Temple and Schur bounds for Cr₄ as a square with coupled diagonals

All 4 sites are Cr³⁺ (s = 3/2). H = Σ J Sᵢ·Sⱼ over 6 bonds (model values, cm⁻¹):
J = 14 on 1–3
J = 12 on 2–4
J = 6 on 1–2, 1–4, 2–3
J = 4 on 3–4
Bound E(S), the lowest energy of total spin S, and find the ground state's spin.

Bounds are rounded outwards (lower ones down, upper ones up), and the terms of Schur's sum are rounded up. Errors and differences come from the printed numbers.

With S(…) summing spins, H is H₀ = 14 S₁·S₃ + 12 S₂·S₄ + 6 S(1,3)·S(2,4) plus V = −2 S₃·S₄. If S(1,3) and S(2,4) have spins a and b, H₀ has Kambe's levels ε = 4 a(a+1) + 3 b(b+1) + 3 S(S+1) − 97.5. Also −2 S₃·S₄ ≥ −2×(3/2)×(3/2) = −4.5.

By Weyl, a sector's nth level is at least its nth ε − 4.5; ρ is this bound for n = 2. Its first Kambe state has ⟨H⟩ = η ≥ E, where each bond of V adds J × projection factors × the dot product of the groups it joins. V's squared elements w to other states follow from 6j symbols, and only nonzero ones are listed. Temple gives E ≥ η − Σw/(ρ − η) if η < ρ. The Schur complement gives E ≥ L if L < ρ and Σ w/(ε − 4.5 − L) ≤ η − L.

S = 0, 4 multiplets: (a, b) = (0, 0) at ε = −97.5, (1, 1) at −83.5, (2, 2) at −55.5, (3, 3) at −13.5.
  η = −97.5 + 0 = −97.5, and ρ = −88.
  To (1, 1) at −83.5: w = 2²×75/16 = 18.75
  Temple: E ≥ −97.5 − 18.75/9.5 ≥ −99.48.
  Schur: L = −99.18 works, as 18.75/11.18 ≤ 1.678 ≤ 1.68.

S = 1, 9 multiplets: (a, b) = (0, 1) at ε = −85.5, (1, 0) at −83.5, (1, 1) at −77.5, (1, 2) at −65.5, …
  η = −85.5 + 0 = −85.5, and ρ = −88.
  To (1, 0) at −83.5: w = 2²×25/16 = 6.25
  To (1, 1) at −77.5: w = 2²×5/8 = 2.5
  To (1, 2) at −65.5: w = 2²×5/2 = 10
  Temple fails, as η ≥ ρ.
  Schur: L = −89.8 works, as 6.25/1.8 + 2.5/7.8 + 10/19.8 ≤ 3.473 + 0.321 + 0.506 = 4.3 ≤ 4.3.

Diagonalization certifies −98.67435 ≤ E(0) ≤ −98.67434. Errors from that upper end, relative to η − E ≈ −97.5 + 98.67434 = 1.17434, with Schur and Ritz keeping the lowest Kambe states exactly:
  Weyl: ≥ −102 (283%)
  Temple: ≥ −99.48 (69%)
  1 state: ≥ −99.18 (43%), ≤ −97.5 (100%)
  2 states: ≥ −98.6772 (0.24%), ≤ −98.660 (1.2%)
  3 states: ≥ −98.67436 (<0.01%), ≤ −98.67433 (<0.01%)
Second-order perturbation theory, −97.5 − 18.75/14 ≈ −98.84, is too low by 14% of η − E.

For other spins Weyl gives E(2) ≥ −70 from (1, 1), E(3) ≥ −40 from (1, 2), E(4) ≥ 0 from (2, 2), and no less for the rest. So S = 0 is lowest, by between −89.8 + 98.67434 = 8.87434 and −85.5 + 98.67435 = 13.17435 cm⁻¹.